¹⁰Be in Elliott's model with spin–orbit coupling and pairing: Casimir bounds

¹⁰Be is modelled as two protons and four neutrons in the p shell, a finite basis of three oscillator orbitals, outside ⁴He. In MeV,
H = −0.1 Q·Q − Σl·s − 0.4 P,
where Q = Σ √(16π/5) r²Y₂ is Elliott's quadrupole operator within the shell (oscillator length 1), Σl·s is the spin–orbit coupling, and P is isovector pairing, which has the eigenvalue 3 on one fully coherent L = S = 0 pair. Bound the ground-state energy E.

Bounds are rounded outwards (lower ones down, upper ones up). Gaps come from the printed numbers.

E is at least the sum of the terms' separate minima, which group theory bounds. Q·Q = 4C − 3L(L + 1) ≤ 4C, with the SU(3) Casimir C = λ² + μ² + λμ + 3λ + 3μ. The orbital symmetry is a Young diagram of 6 boxes, with at most four columns (for the four spin–isospin states), the first two holding at least 4. Its greatest C comes from giving its rows to orbitals (n_z, n_x, n_y) in an extreme order, with λ = Σ(n_z − n_x) and μ = Σ(n_x − n_y). For [4 2],
4·(1,0,0) + 2·(0,1,0) = (4, 2, 0), so (λ, μ) = (2, 2) and C = 24.
The five diagrams are:
diagram | quanta | (λ, μ) | C | −0.4 C
[4 2] | (4, 2, 0) | (2, 2) | 24 | −9.6
[4 1 1] | 4·(1,0,0) + (0,1,0) + (0,0,1) = (4, 1, 1) | (3, 0) | 18 | −7.2
[3 3] | 3·(1,0,0) + 3·(0,1,0) = (3, 3, 0) | (0, 3) | 18 | −7.2
[3 2 1] | 3·(1,0,0) + 2·(0,1,0) + (0,0,1) = (3, 2, 1) | (1, 1) | 9 | −3.6
[2 2 2] | 2·(1,0,0) + 2·(0,1,0) + 2·(0,0,1) = (2, 2, 2) | (0, 0) | 0 | 0

Next, l·s is 1/2 in p3/2 and −1 in p1/2. Filling in that order with protons and with neutrons, Σl·s ≤ [2·(1/2)] + [4·(1/2)] = 3. The SO(5) quasi-spin Casimir gives P = (6 − v)(12 − v)/8 + [t(t + 1) − T(T + 1)]/2, when v nucleons of isospin t are unpaired. For T ≥ 1, its greatest values are 8 at (v, t, T) = (0, 0, 1), 5 at (2, 1, 1), 3 at (0, 0, 3), 3 at (2, 1, 2) and 2 at (2, 0, 2). Together, E ≥ −9.6 − 1·3 − 0.4·8 = −15.8 MeV.

The density-matrix conditions DQG (⟨O†O⟩ ≥ 0 for O quadratic in the nucleon operators) and T1, T2 (⟨O†O + OO†⟩ ≥ 0 for cubic O), averaged over isospin with ⟨T²⟩ ≥ 2, treat the terms together. The caps Q·Q ≤ 96, Σl·s ≤ 3 and P ≤ 8 can be added to them. Gaps to the best upper bound are shares of the quadrupole energy's cap, 9.6 MeV, and the relaxations' means are uncertified.
method | bound | gap | ⟨Q·Q⟩ | ⟨Σl·s⟩ | ⟨P⟩ | time
separate minima | ≥ −15.80 | 26% | – | – | – | –
DQG | ≥ −15.12 | 19% | 109.80 | 1.01 | 7.83 | 30 ms
DQG, caps | ≥ −14.48 | 12% | 96.00 | 1.97 | 7.26 | 30 ms
DQG, T1, T2 | ≥ −13.58 | 2.9% | 91.19 | 1.52 | 7.35 | 80 ms
DQG, T1, T2, caps | ≥ −13.58 | 2.9% | 91.19 | 1.52 | 7.35 | 80 ms
Hartree–Fock | ≤ −9.83 | – | 62.66 | 1.97 | 4.00 | 50 ms
diagonalization | ≤ −13.30 | – | 90.23 | 1.41 | 7.17 | 9 ms

The DQG optimum exceeds Q·Q's cap by 13.8. Adding one cap alone raises its bound to −14.48 for Q·Q, and the others change nothing to these digits. With T1 and T2, the caps add nothing to these digits. In the best trial state, the terms fall short of their caps by 0.1·(96 − 90.23) ≈ 0.58 MeV (Q·Q), 1·(3 − 1.41) ≈ 1.59 MeV (Σl·s) and 0.4·(8 − 7.17) ≈ 0.33 MeV (P). In all, −13.58 ≤ E ≤ −13.30 MeV, with the lower bound from the row for DQG, T1 and T2, whose own certificate isn't printed. Since no other term can pass its cap, the ground state has ⟨Q·Q⟩ ≥ (13.30 − 1·3 − 0.4·8)/0.1 ≥ 71.